Sum-rule bounds on the π polarizability of 2H-1,2,3-triazole

2H-1,2,3-Triazole, C₂H₃N₃, is the planar ring N–NH–N–CH–CH, numbered 1 to 5 in that order. The ring atoms lie on a circle in the yz plane, with z pointing from its centre to N2 and numbers increasing from +z towards +y, and outside bonds are radial. Its bonds, and their symmetric copies, are N1–N2 = 1.32, N3–C4 = 1.32, C4–C5 = 1.43, N–H = 1.01 and C–H = 1.09 Å. Ĥ is the Coulomb Hamiltonian of 6 π electrons (30 more are frozen) in 5 orbitals: π₁² π₂² π₃² of Hartree–Fock (RHF) in cc-pVDZ, and the 2 virtual π combinations closest to the STO-3G space. Its rounded integrals define a finite-basis problem, not the continuum one. Energies are in Eh, with totals counted from E(RHF) = −240.788 Eh. The Fock levels are π₁ −0.646 (44% on N2), π₂ −0.393 (38% each on N1 and N3), π₃ −0.379 (35% on N2), π₄ 0.231 (30% each on N1 and N3) and π₅ 0.325 (38% each on C4 and C5). Percentages are uncertified weights of orbitals on atoms and, below, of vectors in excitations i → a of the RHF determinant (only the largest are listed).

ψ is the lowest of 28 ¹A₁ states (in C₂v). An excited state n, at ω above it, has strength s = |⟨n|Z|ψ⟩|², where Z sums the electrons' coordinates. Bound α_zz = 2Σs/ω, and likewise α_yy, in atomic units, from the sums m_k = Σsωᵏ, which are expectation values in ψ, and a sharp floor under ω. Bounds are rounded outwards. Widths are taken from the printed bounds; other table entries, intermediate steps and diagnostics use unrounded values.

Z takes ψ into 27 excited ¹A₁ states, as 59% π₃ → π₄ and 34% π₂ → π₅. The lowest (54% π₃ → π₄) has ω ≥ Δ = 0.306. Both ψ and Δ come from an untimed diagonalization, and are then verified. The sums are m₀ = 3.45462, m₁ = 1.63191, m₂ = 0.804454 and m₃ = 0.418931. Putting every ω at Δ gives Unsöld's α_zz ≤ 2m₀/Δ = 6.9092/0.306 ≈ 22.6. The mean is a₁ = m₁/m₀ = 0.47238, so by convexity α_zz ≥ 6.9092/0.47238 ≈ 14.62. With the variance b₁² = m₂/m₀ − a₁² ≈ 0.00972, the worst case is a 2×2 matrix with elements a₁, b₁ and a* that has one level at Δ. That needs a* = 0.306 + 0.00972/(0.47238 − 0.306) ≈ 0.3644, so α_zz ≤ 6.9092/(0.47238 − 0.00972/0.3644) ≈ 15.51. From m₃ the true element is a₂ ≈ 0.6871, and 6.9092/(0.47238 − 0.00972/0.6871) ≈ 15.07 is a lower bound again. In general the sums through m_2k fix k Lanczos steps, and α_zz = 2m₀/(a₁ − b₁²/(a₂ − b₂²/…)). As the derivatives of 1/ω alternate in sign, this is too low when cut off after a_k (Gauss), and too high when closed by the a* that puts a pole at Δ (Radau):
k | a_k | b_k | a* | α_zz ≥ | ≤ | width/middle
1 | 0.4724 | 0.09857 | 0.3644 | 14.62 | 15.51 | 5.9%
2 | 0.6871 | 0.3083 | 0.6005 | 15.07 | 15.22 | 0.99%
3 | 0.8728 | 0.3891 | 0.8620 | 15.165 | 15.194 | 0.19%
4 | 1.264 | 0.5208 | 0.9813 | 15.1830 | 15.1893 | 0.041%
5 | 1.332 | 0.6287 | 1.432 | 15.1872 | 15.1887 | 0.0099%

The 5 steps take 0.5 ms. At k = 2, Gauss puts the rounded strengths 3.000 at 0.434 and 0.455 at 0.725, and Radau 0.496 at 0.306, 2.880 at 0.488 and 0.079 at 0.966. The uncertified spectrum's main lines are 0.352 at 0.306 (54% π₃ → π₄), 2.22 at 0.451 (27% π₂ → π₅) and 0.713 at 0.549 (42% π₁ → π₄). Radau's pole at Δ gives 21% of its bound, and the real level 15% of α_zz. The upper side has 21% of the unrounded slack. The oscillator strengths sum to 2m₁ = 3.26, against 6 active electrons.

Y takes ψ into 22 excited ¹B₂ states, as 53% π₂ → π₄ and 39% π₃ → π₅. The lowest (61% π₂ → π₄) has ω ≥ Δ = 0.409. Here m₀ = 2.567, so α_yy ≤ 5.133/0.409 ≈ 12.6, and then:
k | a_k | b_k | a* | α_yy ≥ | ≤ | width/middle
1 | 0.4795 | 0.07228 | 0.4831 | 10.70 | 10.96 | 2.4%
2 | 0.9535 | 0.2818 | 0.5779 | 10.828 | 10.850 | 0.20%
3 | 1.093 | 0.4258 | 0.7610 | 10.8387 | 10.8420 | 0.030%

By each table's last row, the difference α_zz − α_yy lies in [4.3452, 4.3500], and its sign is settled at k = 1. At a frequency ν < 0.306, 2/ω becomes 1/(ω − ν) + 1/(ω + ν). At k = 5, the ν² coefficient of α_zz lies in [82.13, 82.38], and α_zz(ν) in:
ν | k = 1 | k = 2 | k = 5
0.092 | [15.2, 16.4] | [15.74, 15.98] | [15.9222, 15.9266]
0.18 | [17.1, 19.9] | [18.03, 18.81] | [18.574, 18.612]
0.28 | [22.5, 49.5] | [25.1, 37.8] | [30.9, 34.3]